Bounds on the addition energy of a truncated tetrahedron in the Hubbard model

The 12 sites have one orbital each, and the 18 bonds are 1–2–…–12, 1–3, 1–10, 2–7, 4–12, 5–12, 6–8 and 9–11. The Hamiltonian is H = −t Σ hᵢⱼ + U Σ nᵢ↑nᵢ↓, where hᵢⱼ = Σσ (c†ᵢσ cⱼσ + h.c.) hops along a bond. Here t = 1 and U = 8, so energies are in units of t.

E(N) is the lowest energy of this finite lattice model with N electrons and any spin. We bound Δ = E(11) + E(9) − 2E(10).

Bounds are rounded outwards (lower ones down, upper ones up, after a tiny safety margin that can shift even round values). Differences and percentages come from the printed numbers.

The one-electron levels are −3, −2 (three times), 0 (twice), 1 (three times) and 2 (three times), so 10 free electrons leave an open shell, with two in the two orbitals at 0.

energy | N = 9 | N = 10 | N = 11 | second difference
free electrons | −18.000 | −18.000 | −18.000 | 0.000
least interaction energy | 0 | 0 | 0 | 0
best determinant found (upper bounds) | −7.910 | −6.670 | −5.084 | 0.346
Lanczos vector (upper bounds) | −11.078 | −9.295 | −7.184 | 0.328

The Lanczos vectors have spins 1/2, 1 and 1/2. To prove Δ > 0, lower bounds on E(9) and E(11) must add up to more than 2×(−9.295) = −18.590. For each N we minimize ⟨H⟩ over moments for which ⟨A†B⟩ is a positive semidefinite matrix and ⟨A†(Σnᵢ − N)⟩ = 0, averaging over the 24 permutations of the sites that preserve H, and verify the dual solution in interval arithmetic. For N = 9 and 11 every multiplet has a member with total Sᶻ = ½, so that is fixed too. Rung 0 draws A and B from 1, cᵢσ, nᵢ, nᵢ↑nᵢ↓, cᵢ↑cᵢ↓ and the spins Sᵢ, and each later rung adds a family, all together with adjoints, spin-rotated images and i ↔ j.

rung | added | most moments | seconds | E(9) ≥ | E(10) ≥ | E(11) ≥ | Δ ≥ | Δ ≤
0 | – | 56 | 0.1 | −18.001 | −18.001 | −18.001 | −17.412 | 17.740
1 | nᵢ↓cᵢ↑ on the 12 sites | 78 | 0.2 | −12.810 | −11.639 | −9.604 | −3.824 | 5.016
2 | Sᶻᵢcⱼ↑ + S⁻ᵢcⱼ↓ on the 18 bonds | 200 | 0.7 | −11.907 | −10.445 | −8.404 | −1.721 | 2.628
3 | Sᶻᵢcₖ↑ + S⁻ᵢcₖ↓ on the 24 pairs i, k two bonds apart | 522 | 3.2 | −11.761 | −10.273 | −8.196 | −1.367 | 2.284
4 | c†c and cc on all 66 pairs (the D, Q and G conditions) | 1129 | 44 | −11.647 | −10.157 | −8.077 | −1.134 | 2.052
5 | nᵢcⱼ↑ on the 18 bonds | 1406 | 67 | −11.614 | −10.098 | −8.009 | −1.033 | 1.934
6 | Sᵢ×Sⱼ on the 18 bonds | 1586 | 57 | −11.609 | −10.091 | −8.001 | −1.020 | 1.920
7 | three-site density matrices, ρ ⪰ 0 on the 28 connected triples | 1697 | 63 | −11.603 | −10.077 | −7.950 | −0.963 | 1.892

No rung decides the sign of Δ, which the trial states put at 0.328. The last brackets on the three energies are 0.525, 0.782 and 0.766 wide, which makes that on Δ 2.855 wide, or 870% of the trial states' |Δ|.

Rung 7 gives these bounds when it is told less about the sector.

rung 7 with | E(9) ≥ | E(10) ≥ | E(11) ≥ | Δ ≥ | Δ ≤
no condition on Sᶻ | −11.652 | −10.077 | −7.994 | −1.056 | 1.892
only ⟨Σnᵢ⟩ = N | −11.653 | −10.077 | −7.995 | −1.058 | 1.892

These are some of the last rung's uncertified moments, with the symmetry-averaged trial states' in brackets.

moment | N = 9 | N = 10 | N = 11
⟨n₁⟩ | 0.750 (0.750) | 0.833 (0.833) | 0.917 (0.917)
Σ⟨nᵢ↑nᵢ↓⟩ | 0.317 (0.356) | 0.406 (0.430) | 0.508 (0.502)

Around other electron numbers, rung 7 gives:

N | E(N) ≥ | E(N) ≤ | Δ ≥ | trial Δ | Δ ≤
6 | −11.772 | −11.397 | – | – | –
7 | −12.361 | −12.023 | −0.450 | 0.139 | 0.815
8 | −12.724 | −12.510 | 1.056 | 1.919 | 2.347
9 | −11.603 | −11.078 | −0.645 | 0.351 | 1.401
10 | −10.077 | −9.295 | −0.963 | 0.328 | 1.892
11 | −7.950 | −7.184 | −1.076 | 0.168 | 1.700
12 | −5.367 | −4.905 | 2.080 | 3.884 | 4.808
13 | 0.220 | 1.258 | −1.297 | 0.110 | 2.186
14 | 6.586 | 7.531 | – | – | –